Gap of a valence-bond solid of spins 5/2, 2 and 7/2

An infinite chain repeats the sites A, B, C, of spins 5/2, 2, 7/2. H = Σhᵢ has P(9/2) on AB, P(7/2) + 3P(9/2) + 9P(11/2) on BC and P(3) + 3P(4) + 9P(5) + 27P(6) on CA, where P(J) projects two neighbours on total spin J. Bound the bulk gap Δ.

All bounds are rounded outwards (lower ones down, upper ones up). The percentage width comes from the printed bounds, as does the percentage after “at least”, which is rounded down.

The ground state Ω has n = 1, 3, 4 spin-½ singlets on AB, BC, CA, which caps J at 7/2, 5/2, 2, and is unique by the AKLT argument. With x = Sᵢ·Sᵢ₊₁:
AB: J = 1/2, 3/2, 5/2, 7/2, 9/2 has x = −7, −11/2, −3, 1/2, 5, so h = (x + 7)(2x + 11)(x + 3)(2x − 1)/18144
BC: J = 3/2, 5/2, 7/2, 9/2, 11/2 has x = −9, −13/2, −3, 3/2, 7, so h = (x + 9)(2x + 13)(62x² − 347x + 6321)/332640
CA: J = 1, 2, 3, 4, 5, 6 has x = −45/4, −37/4, −25/4, −9/4, 11/4, 35/4

Upper bounds. The single mode ΣuᵢSᵢᶻΩ is orthogonal to Ω. Sᵢᶻ raises a bond's total spin J by at most 1, so the bond costs K|uᵢ − uᵢ₊₁|², with K the product of the top J's probability, the mean squared matrix element and the first penalty. Correlations are ⟨SᵢᶻSⱼᶻ⟩ = (Sᵢ+1)(Sⱼ+1)/3 times −n/(n+2) for each bond between.
bond | J: probability | squared element | K | −n/(n+2)
AB | 1/2: 4/25, 3/2: 7/25, 5/2: 8/25, 7/2: 6/25 | 7/2 → 9/2: 25/54 | 1/9 | −1/3
BC | 3/2: 16/25, 5/2: 9/25 | 5/2 → 7/2: 25/21 | 3/7 | −3/5
CA | 1: 5/8, 2: 3/8 | 2 → 3: 16/9 | 2/3 | −2/3
For uᵢ = (−1)ⁱ a cell has energy 304/63 and squared norm 512/13, so Δ ≤ 247/2016. Multiplying uᵢ by 4, 5, 1 on A, B, C changes these to 863/21 and 18217/52, so Δ ≤ 0.118. Optimizing a plane wave that alters Ω's matrix-product tensors on 1, 2 sites (27, 136 parameters, 0.1 s) gives Δ ≤ 0.118, 0.0908 at a phase per cell of π. On 1 site, waves with Sᶻ = 0, 1, 2 give 0.118, 0.118, 0.386.

On three sites the penalized spins of the two bonds overlap by 6j symbols. The lowest sectors of h₁ + h₂ with several states in which both bonds can be penalized:
sites | total spin | bond spins | overlaps | least nonzero level
ABC | 2 | 9/2 × 7/2,9/2 | [[√110/42,1/21]] | 882E³ − 4410E² + 6113E − 2475 = 0, E = 0.7488
ABC | 3 | 9/2 × 7/2,9/2,11/2 | [[2√22/21,10√11/231,√77/462]] | 0.5403
ABC | 4 | 9/2 × 7/2,9/2,11/2 | [[2√390/63,10√429/693,√165/198]] | 0.3187
ABC | 5 | 9/2 × 7/2,9/2,11/2 | [[√910/42,5√11/33,√110/66]] | 693E⁴ − 9702E³ + 34996E² − 35568E + 3861 = 0, E = 0.1229
BCA | 1 | 7/2 × 3 | [[2√21/21]] | 21E² − 42E + 17 = 0, E = (21 − 2√21)/21
BCA | 2 | 7/2,9/2 × 3,4 | [[√210/21,√66/21], [√231/42,√15/42]] | 2058E⁴ − 16464E³ + 42406E² − 36267E + 4455 = 0, E = 0.1465
BCA | 3 | 7/2,9/2,11/2 × 3,4,5 | [[√7/14,11√165/210,√110/35], [5√14/28,89√330/4620,4√55/385], [√2/6,√(3/770),1/√13860]] | 0.7277
BCA | 4 | 7/2,9/2,11/2 × 3,4,5,6 | [[−11√1155/630,47√33/770,31√42/315,2√2145/495], [17√42/252,183√30/1540,29√1155/3465,√78/198], [√2730/90,3√78/110,√3003/990,√30/990]] | 1.993
CAB | 1 | 3 × 9/2 | [[√6/18]] | 54E² − 108E + 53 = 0, E = (18 − √6)/18
CAB | 2 | 3,4 × 9/2 | [[√231/42], [√15/42]] | 294E³ − 1470E² + 2012E − 759 = 0, E = 0.6327
CAB | 3 | 3,4,5 × 9/2 | [[√154/21], [√30/21], [√5/42]] | 1764E⁴ − 24696E³ + 90707E² − 105252E + 27621 = 0, E = 0.3675
CAB | 4 | 3,4,5,6 × 9/2 | [[√2002/63], [√1430/77], [√455/126], [√22/198]] | 0.1348
Over all sectors, listed or not, the nonzero levels are at least 0.1229 on ABC; 0.1465 on BCA; 0.1348 on CAB. As H² ≥ Σ(hᵢ + hᵢ₊₁)² − Σhᵢ², and h² is at most its largest weight times h, H² ≥ γH holds with γ, set by CA, equal to 0.1465 + 0.1348 − 27, which is not positive.

Lower bounds. Let εₘ be the least nonzero level of m consecutive terms with open ends. Terms more than 1 apart commute, so their products are ≥ 0, and ‖h‖ ≤ 27. Squaring the block and adding its translates, as Knabe did, then gives Δ ≥ (mεₘ − 27)/(m − 1), which no length below makes positive. More flexibly, a semidefinite program makes Σᵢⱼhᵢhⱼ/(m − |i − j|) − γΣhᵢ/m + Y⊗1 − 1⊗Y ≥ 0 on the block, where Y acts on the excited states of m − 1 terms, within each total spin. Over all translates Y cancels and only distant products are missing, so H² ≥ γH and Δ ≥ γ.
m | largest matrix | εₘ ≥ | its total spin and sites | unknowns in Y | γ | seconds
2 | 5 | 0.1229 | 5, ABC | 8 | fails (≈ −0.88) | 0.09
3 | 27 | 0.1189 | 3/2, CABC | 166 | fails (≈ −0.046) | 0.8
4 | 140 | 0.1014 | 9/2, ABCAB | 4401 | 0.0807 | 29

What mattered at m = 4. Each version of that inequality is limited by a worst block state (uncertified), whose products at distance 0, 1, … add up to about the best γ, in units of its energy. With Y = 0 it has 14, 35, 36, 15% of its energy on successive terms, whereas Y forces equal shares, on average over where the block starts.
version | % of its energy in the leading parts of h | products by distance | γ
Y = 0 | CA(3): 33, BC(7/2): 32, AB(9/2): 29, CA(4): 3, the rest: 3 | 1.116, −1.483, 0.221, 0.002 | none
no products beyond distance 1 | AB(9/2): 32, BC(7/2): 30, CA(3): 29, CA(4): 5, the rest: 4 | 1.189, −1.442 | none
full | CA(3): 34, BC(7/2): 34, AB(9/2): 28, CA(4): 2, the rest: 2 | 1.0826, −1.1726, 0.1676, 0.0031 | 0.0807

So 0.0807 ≤ Δ ≤ 0.0908, a width of 11% of the upper bound. The bound from the best explicit u above is too high by at least 29%.